16 + 4 unequal charges on the sphere S³ with the inverse-cube repulsion 1/r³

20 classical particles lie on the unit sphere in ℝ⁴: 16 of kind A with charge q = 1 and 4 of kind B with charge q = 2. A pair at chord distance r has the energy qq′ times 1/r³. Enclose the lowest total energy E₀.

Bounds are rounded outwards (lower ones down, upper ones up). Unless stated otherwise, gaps come from the printed bounds.

With t = x·y = 1 − r²/2, two unit charges have f(t) = 1/(2 − 2t)^(3/2). The zonal polynomials of S³ are P₁ = t, P₂ = (4t² − 1)/3, P₃ = 2t³ − t, P₄ = (16t⁴ − 12t² + 1)/5, … By the addition theorem, Σ_ij z_i z_j P_k(t_ij) ≥ 0 for any weights z.

First take z = q. Then any h = Σ c_k P_k ≤ f with c₁, c₂, … ≥ 0 gives E₀ ≥ [576c₀ − 32h(1)]/2, as Σq = 24 and Σq² = 32. That is the Delsarte–Yudin problem for M = 18 equal particles. If their low multipoles vanished, a particle's partners would have Σ t^j = M⟨t^j⟩ − 1, with the uniform average ⟨t^j⟩, that is −1, 3.5, −1, 1.25, −1, … The best h of degree m touches f at the nodes t of their Gauss or Radau rule, with weights w, and proves 16 Σ w f. The table uses the unrounded t and w.
m | t (w) | f(t) | lower bound
1 | −1/17 (17) | 0.3245 | 88.2
2 | −1 (3.16), 5/32 (13.84) | 0.1250, 0.4562 | 107.3
3 | −0.569 (7.44), 0.338 (9.56) | 0.1799, 0.6565 | 121.83
4 | −1 (0.78), −0.443 (7.71), 0.376 (8.5) | 0.1250, 0.2040, 0.7177 | 124.39

A single h touches f at the same t for all pairs, whatever their charges. Instead give pairs of the kinds a and b their own h_ab = c_ab + Σ G_k[a, b] P_k ≤ f. If the matrices G_k are positive semidefinite, each multipole term T_k = ½ Σ_ij q_i q_j G_k[a_i, a_j] P_k(t_ij) is nonnegative, and E is a constant plus Σ_pairs qq′(f − h_ab) + Σ T_k. A certificate of degree 4, checked in interval arithmetic, is
h_AA = 0.64449 + 1.1697 P₁ + 1.1152 P₂ + 0.7239 P₃ + 0.2589 P₄
h_AB = 0.60241 + 1.0039 P₁ + 0.8646 P₂ + 0.4772 P₃ + 0.1371 P₄
h_BB = 0.55909 + 0.8626 P₁ + 0.6704 P₂ + 0.3146 P₃ + 0.0727 P₄
The G_k pass an exact positivity test, with determinants 0.0012, 9.7×10⁻⁵, 1.9×10⁻⁵, 2.6×10⁻⁵. The constant is qq′c_ab for each pair, less ½q² Σ_k G_k[a, a] for each particle:
E₀ ≥ 120 × 0.64449 + 128 × 0.60241 + 24 × 0.55909 − 8 × 3.2677 − 8 × 1.9203 = 126.36144.

Semidefinite programs give the best certificates. The middle columns are the dual optimum's nearest shell with at least 0.05 partners, as t (partners), and are uncertified.
degree | A around A | A around B | B around B | lower bound | seconds
1 | −0.031 (15) | −0.073 (16) | −0.117 (3) | 88.3 | 0.08
2 | 0.198 (11.68) | 0.133 (14.12) | 0.063 (1.88) | 107.7 | 0.1
4 | 0.462 (6.44) | 0.331 (9.37) | 0.186 (1.27) | 126.38 | 0.2
5 | 0.456 (6.72) | 0.354 (8.08) | 0.211 (1.83) | 126.703 | 0.2
9 | 0.456 (6.79) | 0.354 (7.84) | 0.211 (2.01) | 126.714 | 0.4
16 | 0.456 (6.79) | 0.354 (7.85) | 0.211 (2.01) | 126.715 | 0.8

The best of 800 numerical descents has its nearest pairs in these ranges (up to four in a row).
pairs | t (partners) | energy of all such pairs
A around A | 0.5 to 0.44 (4.25), 0.34 to 0.33 (1.5), 0.26 (1), −0.24 to −0.26 (1.5) | 59.0671
A around B | 0.4 to 0.37 (8), 0.2 (1), −0.38 to −0.4 (6), −0.94 (1) | 61.9659
B around B | 0.15 (1), −0.57 (2) | 6.4702
So 126.715 ≤ E₀ ≤ 127.504. Relative to the upper bound, the gap is 2.4% with a single h of degree 4, and with matrices 31% at degree 1, 16% at 2, 0.88% at 4, 0.63% at 5, 0.62% at 9 and 0.62% at 16.

From unrounded values, the last gap comes from f − h on AA pairs (41%), f − h on AB pairs (26%), T₅ (17%), T₄ (10%) and other terms, each no larger (6% in all). In the degree-16 certificate, the top eigenvectors of G₁, G₂, …, times the charges, weight a B 1.68, 1.48, 1.22, 0.8, 0.04 times as much as an A, against the charge ratio 2.